A one-dimensional cluster A₂BC with contact forces

The real line holds two bosons A of mass 1, one particle B of mass 2 and a fixed centre C. H = Σpᵢ²/2mᵢ + Σgᵢⱼδ(xᵢ − xⱼ) over six pairs (ħ = 1), where g(AA) = −1, g(AB) = −1, g(AC) = −4 and g(BC) = −2. Is A₂BC stable, and where is the bottom E of its spectrum?

Decimal bounds, including those on the margin of stability, are rounded outwards (lower ones down, upper ones up). Percentages come from the printed bounds.

A pair of reduced mass μ has the cusp exp(−κ|x|), with κ = −μg: κ(AA) = 1 × 1/2 = 1/2, κ(AB) = 1 × 2/3 = 2/3, κ(AC) = 4 × 1 = 4 and κ(BC) = 2 × 2 = 4. So A₂ is bound at −½ × 1/2 × 1 = −1/4, AB is bound at −½ × 2/3 × 1 = −1/3, AC is bound at −½ × 4 × 4 = −8 and BC is bound at −½ × 4 × 2 = −4.

Share each particle's kinetic energy equally among its attractive pairs (three for A, three for B), which then have reduced masses μ(AA) = 3/2, μ(AB) = 2, μ(AC) = 3 and μ(BC) = 6. That gives E ≥ −Σμg²/2 = −251/4 = −62.7500.

Barta: E is at least the least Hψ/ψ of any positive ψ. The product ψ of the six cusps cancels every δ, and decays in each gap at the rate a = Σκ of the pairs spanning it. With vᵢ = −∂ᵢ ln ψ/mᵢ, the six orderings up to reflection have
ordering | a | v | Hψ/ψ = −Σ½mv² | probability, rounded to sum to 1
AABC | 31/6, 28/3, 12 | −31/6, −25/6, −4/3, 0 | −961/72 − 625/72 − 16/9 = −857/36 | 0.1009
AACB | 31/6, 28/3, 16/3 | −31/6, −25/6, 0, 8/3 | −961/72 − 625/72 − 64/9 = −1049/36 | 0.2270
ABAC | 31/6, 55/6, 12 | −31/6, −2, −17/6, 0 | −961/72 − 4 − 289/72 = −769/36 | 0.1028
ABCA | 31/6, 55/6, 31/6 | −31/6, −2, 0, 31/6 | −961/72 − 4 − 961/72 = −1105/36 | 0.2386
ACAB | 31/6, 55/6, 16/3 | −31/6, 0, 23/6, 8/3 | −961/72 − 529/72 − 64/9 = −1001/36 | 0.2312
BAAC | 16/3, 55/6, 12 | −8/3, −23/6, −17/6, 0 | −64/9 − 529/72 − 289/72 = −665/36 | 0.0995
The least value, in ABCA, proves E ≥ −1105/36 ≥ −30.6945. The probabilities go as 1/Πa, and averaging with their unrounded values gives E ≤ −26.8029.

The v need not be a gradient. Squaring ∂ᵢ + mᵢvᵢ proves E ≥ −max Σ½mv² whenever the separation speeds of two neighbours, before and after their exchange, add up to at least −2g: 2 for AA, 2 for AB, 8 for AC and 4 for BC. The centre C keeps v = 0. The optimum rounds to this, with v reversed and negated in mirror images.
ordering | v | Σ½mv²
AABC | −5.45, −4.45, −1.53, 0 | 27.0934
AACB | −5.05, −4.05, 0, 2.47 | 27.0534
ABAC | −5.49, −2.49, −3.41, 0 | 27.0842
ABCA | −5, −2, 0, 4.59 | 27.03405
ACAB | −4.6, 0, 3.95, 2.95 | 27.08375
BAAC | −3.4, −4.4, −3.4, 0 | 27.02
In ABCA, for instance, AB has 3 − 1 = 2 with BACA, BC has 2 + 2 = 4 with ACBA and CA has 4.59 + 3.41 = 8 with ABAC. Hence E ≥ −27.0934.

For an upper bound, let the rate in a gap depend freely on the two groups that it separates: a = 5 for A–ABC, 5.5 for B–A₂C, 12.7 for C–A₂B, 9.2 for A₂–BC and 9.4 for AB–AC.
ordering | probability | v | Σ½mv² | contacts Σga
AABC | 0.1008 | −5, −4.2, −1.75, 0 | 24.38 | −5 − 9.2 − 25.4 = −39.6
AACB | 0.2327 | −5, −4.2, 0, 2.75 | 28.88 | −5 − 36.8 − 11 = −52.8
ABAC | 0.0986 | −5, −2.2, −3.3, 0 | 22.79 | −5 − 9.4 − 50.8 = −65.2
ABCA | 0.2505 | −5, −2.2, 0, 5 | 29.84 | −5 − 18.8 − 20 = −43.8
ACAB | 0.2277 | −5, 0, 3.9, 2.75 | 27.67 | −20 − 37.6 − 5.5 = −63.1
BAAC | 0.0897 | −2.75, −3.9, −3.3, 0 | 20.61 | −5.5 − 9.4 − 50.8 = −65.7
The unrounded entries give E ≤ −26.8911, and sums of 3, 8 and 24 such functions, with identical particles told apart and then symmetrized, give −26.9100, −26.9461 and −26.9592 (1.4 s).

Against E ≤ −26.9592, relative gaps are 133% for shared kinetic energy, 14% for Barta and 0.37% for the unrounded v, whose bound is −27.0593 (20 ms). Uncertified, the optimum's multipliers (and the trial state) give probability 0.269 (0.258) to ABCA, 0.247 (0.239) to AACB and 0.228 (0.229) to ACAB, the trial state's three likeliest orderings, while ⟨δ⟩ is 2.57 (2.52) for AA, 2.77 (2.70) for AB, 4.54 (4.52) for AC and 4.87 (4.91) for BC.

The same bound on the fragments gives thresholds of at least −18.1878 for B + A₂C, at least −14.2767 for A + ABC, −25/3 for AB + AC, −17/4 for A₂ + BC and at least −1.2223 for C + A₂B. So A₂BC is stable, by at least 8.7714, or about 33% of |E|.